Freezing one spin at a time: a lower bound for a seven-site cluster with 13 bonds in the attractive Hubbard model

The seven sites have one orbital each, and the 13 bonds are 1–2–…–7, 1–3, 1–4, 1–5, 2–4, 2–5, 3–5 and 4–6. The Hamiltonian is H = −t Σ hᵢⱼ + U Σ nᵢ↑nᵢ↓, where hᵢⱼ = Σσ (c†ᵢσ cⱼσ + h.c.) hops along a bond. Here t = 1 and U = −4, so energies are in units of t.

We bound E₀, the lowest energy of this finite lattice model with six electrons, from below using only 7×7 matrices.

Bounds are rounded outwards (lower ones down, upper ones up), unless marked “about”. Gaps and percentages come from the printed numbers.

The one-electron levels are −4.214, −1.149, 0.427, 1 (three times) and 1.935, so six free electrons close a shell below a gap of 0.573. Minimizing the one-body part and the interaction separately gives about −21.87. From above, the best determinant found gives −17.4109 and a Lanczos vector of spin 0 over 1225 determinants gives E₀ ≤ −17.8720, a correlation energy of 0.4611.

Every multiplet has a state with three electrons of each spin. Write H = H↑ + H↓, where H↑ has the up spins' one-body terms and half of the interaction. The down electrons don't move in H↑ (a Falicov–Kimball model), so its minimum is found by freezing them on three sites, lowering those by 2, and filling the lowest three levels. H↓ has the same minimum. There are 35 patterns, in 11 symmetry classes, and all were bounded in interval arithmetic in <0.01 s. These are the lowest eight and the highest two. A bond is cut if just one of its ends holds a frozen electron.

frozen on | equivalent patterns | bonds cut | moving electrons there | energy ≥
{1, 6, 7} | 3 | 6 | 2.29 | −9.1283
{4, 6, 7} | 2 | 5 | 2.19 | −8.9986
{1, 4, 7} | 6 | 8 | 2.33 | −8.8362
{1, 2, 6} | 3 | 9 | 2.44 | −8.8339
{4, 5, 6} | 1 | 7 | 2.36 | −8.7178
{1, 4, 6} | 6 | 8 | 2.36 | −8.6553
{4, 5, 7} | 1 | 9 | 2.44 | −8.6468
{1, 2, 7} | 3 | 7 | 2.38 | −8.5814
{1, 2, 4} | 6 | 7 | 2.26 | −8.1745
{1, 2, 3} | 1 | 6 | not unique | −7.8938

With {1, 6, 7} frozen, the filled levels are −4.840, −3 and −1.288, and the next is −0.235. Before rounding, the filled levels add up to the table's first energy, so E₀ ≥ 2×(−9.1283) = −18.2566. That closes 90% of the distance from −21.87 to the upper bound and leaves 83% of the correlation energy.

Nothing yet makes the frozen and the moving electrons share one density, as the two spins do at Sᶻ = 0 in any multiplet. Adding Σ wᵢ(nᵢ↑ − nᵢ↓) to H↑ and subtracting it from H↓ leaves H unchanged, and keeps the halves mirror images. A moving electron now pays wᵢ and a frozen one −wᵢ. The table gives mean densities per spin and site for the pattern above, each rounded on its own, and tuned values of w, with w₁ = 0.

equivalent sites | frozen | moving | trial state | w
1, 2, 3 | 1/3 | 0.28 | 0.26 | 0
4, 5 | 0 | 0.20 | 0.23 | 0.13
6 | 1 | 0.80 | 0.79 | −0.6
7 | 1 | 0.96 | 0.97 | −1.18

lowest patterns now | bonds cut | filled levels' sum ≥ | Σw over the pattern | energy ≥
{1, 6, 7} | 6 | −10.7405 | −1.78 | −8.9605
{1, 4, 6} | 8 | −9.4297 | −0.47 | −8.9597
{1, 4, 7} | 8 | −10.0073 | −1.05 | −8.9573
{4, 6, 7} | 5 | −10.6055 | −1.65 | −8.9555
{1, 4, 5} | 8 | −8.6700 | 0.26 | −8.9300
{4, 5, 6} | 7 | −9.1666 | −0.34 | −8.8266

So E₀ ≥ 2×(−8.9605) = −17.9210, and the gap shrinks by 87%, to 11% of the correlation energy. For other U and electron numbers N the same steps give:

U | N | a lowest pattern at w = 0 | bonds cut | E₀ ≥ | with tuned w | E₀ ≤ (determinant)
0.5 | 6 | {1, 2, 4} | 7 | −9.459 | −9.101 | −9.065
2 | 6 | {1, 2, 4} | 7 | −8.465 | −7.596 | −7.055
4 | 6 | {1, 2, 4} | 7 | −7.467 | −6.569 | −5.451
8 | 6 | {1, 2, 4} | 7 | −6.146 | −5.382 | −3.854
16 | 6 | {1, 2, 4} | 7 | −4.902 | −4.285 | −2.719
−4 | 2 | {4} | 5 | −9.587 | −9.465 | −9.167
−4 | 4 | {1, 6} | 7 | −14.743 | −14.527 | −13.856
−4 | 8 | {1, 2, 6, 7} | 8 | −21.176 | −20.831 | −19.899
−4 | 10 | {1, 2, 3, 6, 7} | 8 | −23.936 | −23.526 | −23.003
−4 | 12 | {1, 2, 3, 4, 5, 7} | 3 | −26.068 | −25.866 | −25.451